A lower bound on the ³D° energy of Co²¹⁺, starting from three moments of the distance between electrons

In Co²¹⁺, N = 6 electrons move around a fixed nucleus of charge Z = 27. In atomic units their nonrelativistic Hamiltonian is H = Σ h_i + Σ 1/r_ij, with h = −½∇² − Z/r and the second sum over the 15 pairs. We bound E, the lowest energy with total spin S = 1, orbital angular momentum L = 2 and odd parity, in the continuum and not just in a basis set. H conserves those and the z components of S and L, so we fix them all. States and levels of H always mean those of this sector. Working is shown rounded, but the final bounds have been verified in interval arithmetic from the exact integrals. Bounds on E are rounded outwards, and the windows between them come from the printed numbers. Some other working uses unrounded values, so its last digits may not match, and a number printed as zero may only be small.

Shells and pairs
The levels of h are −Z²/2n², which is −364.5 for the K shell (1s) and −91.125 for the L shell (2s and 2p). Call everything orthogonal to them external, or X. There h ≥ −Z²/18 = −40.5. The lowest occupation of the shells is K²L⁴, with a one-electron energy of −(3/2)Z² = −1093.5. Its only ³D° term comes from the configuration 1s² 2s 2p³.

The mean of any function of r₁₂ in a pair state is a combination of the direct and exchange radial integrals F^k and G^k of its k-th Legendre component. For Z = 1 these are:
integral | r₁₂ | 1/r₁₂ | 1/r₁₂²
F⁰(1s,1s) | 35/16 | 5/8 | 2/3
F⁰(1s,2s) | 1007/162 | 17/81 | 0.09007
G⁰(1s,2s) | −896/19683 | 16/729 | 512/10935
F⁰(1s,2p) | 2549/486 | 59/243 | 0.08833
G¹(1s,2p) | −896/2187 | 112/2187 | 256/3645
F⁰(2s,2s) | 2167/256 | 77/512 | 4/105
F⁰(2s,2p) | 2001/256 | 83/512 | 17/420
G¹(2s,2p) | −837/256 | 45/512 | 3/56
F⁰(2p,2p) | 1815/256 | 93/512 | 11/210
F²(2p,2p) | −165/256 | 45/512 | 2/21

They scale as 1/Z, Z and Z². Here are the pair states at Z = 27, with the mean number of pairs that the ³D° term has in each.
pair | number | integrals | ⟨r₁₂⟩ | ⟨1/r₁₂⟩ | ⟨1/r₁₂²⟩
1s² ¹S | 1 | F⁰ | 0.08102 | 16.88 | 486.0
1s2s ¹S | 1/2 | F⁰ + G⁰ | 0.2285 | 6.259 | 99.79
1s2s ³S | 3/2 | F⁰ − G⁰ | 0.2319 | 5.074 | 31.53
1s2p ¹P° | 3/2 | F⁰ + (1/3)G¹ | 0.1892 | 7.016 | 81.46
1s2p ³P° | 9/2 | F⁰ − (1/3)G¹ | 0.1993 | 6.095 | 47.33
2s² ¹S | 0 | F⁰ | 0.3135 | 4.061 | 27.77
2s2p ¹P° | 1/2 | F⁰ + (1/3)G¹ | 0.2491 | 5.168 | 42.52
2s2p ³P° | 5/2 | F⁰ − (1/3)G¹ | 0.3299 | 3.586 | 16.49
2p² ¹S | 0 | F⁰ + (2/5)F² | 0.2530 | 5.854 | 65.96
2p² ³P | 3/2 | F⁰ − (1/5)F² | 0.2674 | 4.430 | 24.30
2p² ¹D | 3/2 | F⁰ + (1/25)F² | 0.2616 | 4.999 | 40.96
The pairs 2s² ¹S and 2p² ¹S have the same symmetry. The element between them, −G¹(2s,2p)/√3, is 0.06991 for r₁₂ and −1.370 for 1/r₁₂.

The upper bound
Summed over the pairs, the repulsion is 16.88 + (1/2)·6.259 + (3/2)·5.074 + (3/2)·7.016 + (9/2)·6.095 + (1/2)·5.168 + (5/2)·3.586 + (3/2)·4.430 + (3/2)·4.999 = 91.3, so the hydrogenic state has the energy −1002.2. With Z − q in place of Z in its orbitals, it has −(3/2)(Z² − q²) + 3.380(Z − q). That is least at q = 1.13, and gives E ≤ −1004.1. Hydrogenic orbitals with the separate charges 26.6 for 1s, 25.5 for 2s and 24.3 for 2p, made orthogonal in order of n, give E ≤ −1005.5.

A first lower bound
Bazley's inequality says that 1/r₁₂ ≥ Π(Π r₁₂ Π)⁻¹Π for any projector Π on pair states. For each pair we may choose Π according to where the other electrons are, since that commutes with everything that acts on the pair. Take Π to project on the KK, KL or LL pair states, whichever makes the number of K electrons 2. The resulting Hamiltonian conserves the occupation of the shells. With two K electrons, each pair within the K and L shells keeps a repulsion of 1/⟨r₁₂⟩. The exception is 2s² ¹S with 2p² ¹S, whose 2 × 2 matrix has to be inverted. That gives them 3.399 and 4.211, with −0.9392 between them. All other pairs keep nothing.

In K²L⁴ the repulsion kept is 12.34 + (1/2)·4.376 + (3/2)·4.312 + (3/2)·5.286 + (9/2)·5.017 + (1/2)·4.014 + (5/2)·3.032 + (3/2)·3.740 + (3/2)·3.822 = 72.4, which gives an energy of −1021.1. In K²L³X, the K and L electrons must have spin 1/2 or 3/2. Of such terms, 1s² 2s² 2p with 1s² 2p³ ²P° keeps the least repulsion, 12.34 + 4.376 + 3·4.312 + (1/2)·5.286 + (3/2)·5.017 + 3.399 + (1/2)·4.014 + (3/2)·3.032 = 49.8 in 1s² 2s² 2p, likewise 54.5 in 1s² 2p³, and −0.8 between them. The lower eigenvalue of that matrix is 49.7. In the same way, each other occupation that occurs in the sector has a floor under its energy.
occupation | one-electron energy ≥ | lowest term | repulsion kept | floor
K²L³X | −1042.9 | 1s² 2s² 2p with 1s² 2p³ ²P° | 49.7 | −993.2
K²L²X² | −992.2 | 1s² 2s² with 1s² 2p² ¹S | 32.8 | −959.4
KL⁵ | −820.1 | – | 0 | −820.1
KL⁴X | −769.5 | – | 0 | −769.5
KL³X² | −718.9 | – | 0 | −718.9
L⁵X | −496.1 | – | 0 | −496.1
L⁴X² | −445.5 | – | 0 | −445.5
Of the remaining occupations that symmetry doesn't rule out, K²LX³ has the lowest floor, −920.6.
Every floor is higher, so E ≥ −1021.1.

Spending the spare energy
The other occupations have energy to spare, and we can trade it for more repulsion in the lowest one. Write V = 1/r₁₂, W = Π(Π r₁₂ Π)⁻¹Π and Q = 1 − Π. Bazley's inequality loses Δ = ΠVΠ − W. For any operator Y, expanding (1 − r₁₂Y)†V(1 − r₁₂Y) ≥ 0 gives V ≥ Y + Y† − Y†r₁₂Y. With Y = (1 − τ)W + τVΠ, that is V ≥ ΠVΠ − (1 − τ)²Δ + τ(QVΠ + ΠVQ). The last term takes the pair out of Π, and we remove it by completing a square with any κ > 0:
V ≥ ΠVΠ − (1 − τ)²Δ − τ²σ²/κ − κQ, where σ² = ΠV²Π − (ΠVΠ)².
The best τ is Δκ/(Δκ + σ²), which recovers τΔ. In return, a pair that is outside Π now attracts with strength κ. We use this only where the other electrons' shells are those of K²L⁴ less a pair in Π, with its own κ and τ for KK, KL and LL pairs, and keep Bazley's inequality elsewhere.

For example, 1s2p ³P° has Δ = 6.095 − 1/0.1993 = 1.08 and σ² = 47.33 − 6.095² = 10.2. For small κ a class of pairs recovers about κΔ²/σ². Q can be divided as well. Let a pair with both electrons external pay κ′ in place of κ. If σ′² is the share of σ² that comes from such states, then σ²/κ becomes (σ² − σ′²)/κ + σ′²/κ′. Finding σ′² takes further exact integrals, beyond the three moments. Summed over the pairs:
pairs | Δ | σ² | σ′² | Δ²/σ²
KK | 4.53 | 201 | 140 | 0.10
KL | 9.53 | 133 | 49.4 | 0.68
LL | 4.76 | 48.0 | 25.6 | 0.47

Each other occupation pays for every pair whose removal leaves the same shells as removing a pair from K²L⁴. Its spare energy, the height of its floor above −1021.1, has to cover both that payment and the gain in the bound.
occupation | spare energy | payment
K²L³X | 27.8 | 2κ_KL + 3κ_LL
K²L²X² | 61.7 | κ′_LL
KL⁵ | 200.9 | 5κ_KK + 10κ_KL
KL⁴X | 251.6 | κ_KK + 4κ_KL
KL³X² | 302.2 | κ′_KL
L⁵X | 524.9 | 5κ_KK
L⁴X² | 575.6 | κ′_KK

The occupation with the least to spare for each payment is K²L³X. A unit of its spare energy buys at first 0.68/2 = 0.34 from KL pairs or 0.47/3 = 0.16 from LL pairs, if κ′ = κ. It pays nothing for KK pairs, so only the other occupations limit κ_KK. We optimize the prices in several forms, to two digits, and note which occupation has the least left over.
form | κ_KK | κ_KL | κ_LL | κ′_KK | κ′_KL | κ′_LL | least left over | gain
all equal | 4.7 | 4.7 | 4.7 | 4.7 | 4.7 | 4.7 | K²L³X | 4.3
only KK pairs | 39 | 0 | 0 | 39 | 0 | 0 | KL⁵ | 2.1
only KK and KL pairs | 17 | 11 | 0 | 17 | 11 | 0 | K²L³X | 5.5
only KK and LL pairs | 39 | 0 | 7.8 | 39 | 0 | 7.8 | K²L³X | 4.2
κ′ = κ in each class | 24 | 7.4 | 2.4 | 24 | 7.4 | 2.4 | K²L³X | 5.8
all free | 25 | 6.3 | 2.3 | 560 | 290 | 53 | K²L³X | 8.3

The proof
KK pairs: σ²/κ is 61.6/25 + 140/560 = 2.71, so take τ = 0.63 ≈ 4.53/(4.53 + 2.71). The loss is 0.37²·4.53 + 0.63²·2.71 = 1.70.
KL pairs: σ²/κ is 83.8/6.3 + 49.4/290 = 13.5, so take τ = 0.41 ≈ 9.53/(9.53 + 13.5). The loss is 0.59²·9.53 + 0.41²·13.5 = 5.58.
LL pairs: σ²/κ is 22.4/2.3 + 25.6/53 = 10.2, so take τ = 0.32 ≈ 4.76/(4.76 + 10.2). The loss is 0.68²·4.76 + 0.32²·10.2 = 3.25.
So K²L⁴ keeps a repulsion of 91.3 − 10.6 = 80.7, for an energy of −1012.8. After paying, the lowest other floors are −993.2 − 2·6.3 − 3·2.3 = −1012.7 for K²L³X, −959.4 − 53 = −1012.4 for K²L²X² and −718.9 − 290 = −1008.9 for KL³X².

Result
−1012.8 ≤ E ≤ −1005.5. The window of 7.3 is 8.0% of the hydrogenic state's repulsion, where Bazley's inequality alone left 15.6.